A stack of three layers of electrons and holes

Fermions with the Coulomb interaction fill parallel planes, each with density 1/(πr_s²) and a neutralizing background in that plane, with no tunnelling. In Hartree units, we bound the ground-state energy per particle, ε, for d = 4, 15 and 30.

Layer | Height z | Charge | r_s | Flavours | Principal masses
1 | 0 | −1 | 6 | 4 | 0.5
2 | d | −1 | 6 | 6 | 5, 10
3 | 2d | 1 | 8 | 1 | 1

Bounds on ε are rounded outwards (lower ones down, upper ones up). Gaps and the trial's gain come from the printed numbers.

A layer with ν flavours has kinetic energy at least t = 1/(ν m r_s²), and its Fermi sea has the exchange energy −8/(3π√ν r_s), with m the masses' geometric mean and exchange reduced by the ellipse. From above, each layer is independently a sea, a polarized sea or a crystal (a polarized determinant of Gaussians on a triangular lattice). Let x be its share of the particles.

Layer | Share x | t | Exchange | Best state | Kinetic | Potential
1 | 16/41 | 0.0139 | −0.0707 | polarized | 0.0556 | −0.1415
2 | 16/41 | 0.000655 | −0.0573 | crystal | 0.0137 | −0.1735
3 | 9/41 | 0.0156 | −0.106 | crystal | 0.0224 | −0.1179
So Σxt = 0.0091 and ε ≤ −0.116.

From below (Onsager, Lieb–Narnhofer), smear each charge of layer i, and its background, over a ball of radius Rᵢ, and let zᵢⱼ be the layers' distances. By Newton's theorem that can only lower repulsion, and leaves attraction alone if Rᵢ + Rⱼ ≤ zᵢⱼ. The smeared energy is positive, once the self-energies 3x/(5R) are added. A sheet's potential is −2πn|z|, so unsmearing the backgrounds costs xᵢ⟨|zᵢⱼ + h − h′| − zᵢⱼ⟩/r_s,j² for each ordered pair of layers, h and h′ being heights in their balls. Within a layer that's 18xR/(35r_s²). For hollow shells 3/5 and 18/35 become 1/2 and 2/3.

d = 4 | 1 | 2 | 3
R | 5.51 | 2.23 | 1.77
R/r_s | 0.92 | 0.37 | 0.22
self-energy | 0.0425 | 0.1050 | 0.0744
own background | 0.0307 | 0.0124 | 0.0031
Opposite charges about touch for 2–3 (2.23 + 1.77 ≤ 4). The overlap 1–2 (5.51 + 2.23 > 4) costs 0.0025. So ε ≥ 0.0091 − 0.2219 − 0.0462 − 0.0025, which certifies −0.262.

d = 15 | 1 | 2 | 3
R | 6.5 | 6.5 | 8.5
R/r_s | 1.1 | 1.1 | 1.1
self-energy | 0.0360 | 0.0360 | 0.0155
own background | 0.0362 | 0.0362 | 0.0150
Opposite charges about touch for 2–3 (6.5 + 8.5 ≤ 15). No two layers' balls overlap. So ε ≥ 0.0091 − 0.0875 − 0.0874, which certifies −0.166.

d = 30 | 1 | 2 | 3
R | 6.5 | 6.5 | 8.6
R/r_s | 1.1 | 1.1 | 1.1
self-energy | 0.0360 | 0.0360 | 0.0153
own background | 0.0362 | 0.0362 | 0.0152
No two layers' balls overlap. So ε ≥ 0.0091 − 0.0873 − 0.0876, which certifies −0.166.

ε ≥ | d = 4 | d = 15 | d = 30
equal shells | −0.275 (R = 2) | −0.174 (R = 5.5) | −0.174 (R = 5.5)
unequal shells | −0.240 | −0.173 | −0.173
unequal balls | −0.262 | −0.166 | −0.166
best gap/0.125, the trial's gain over Σxt | 99.2% | 40% | 40%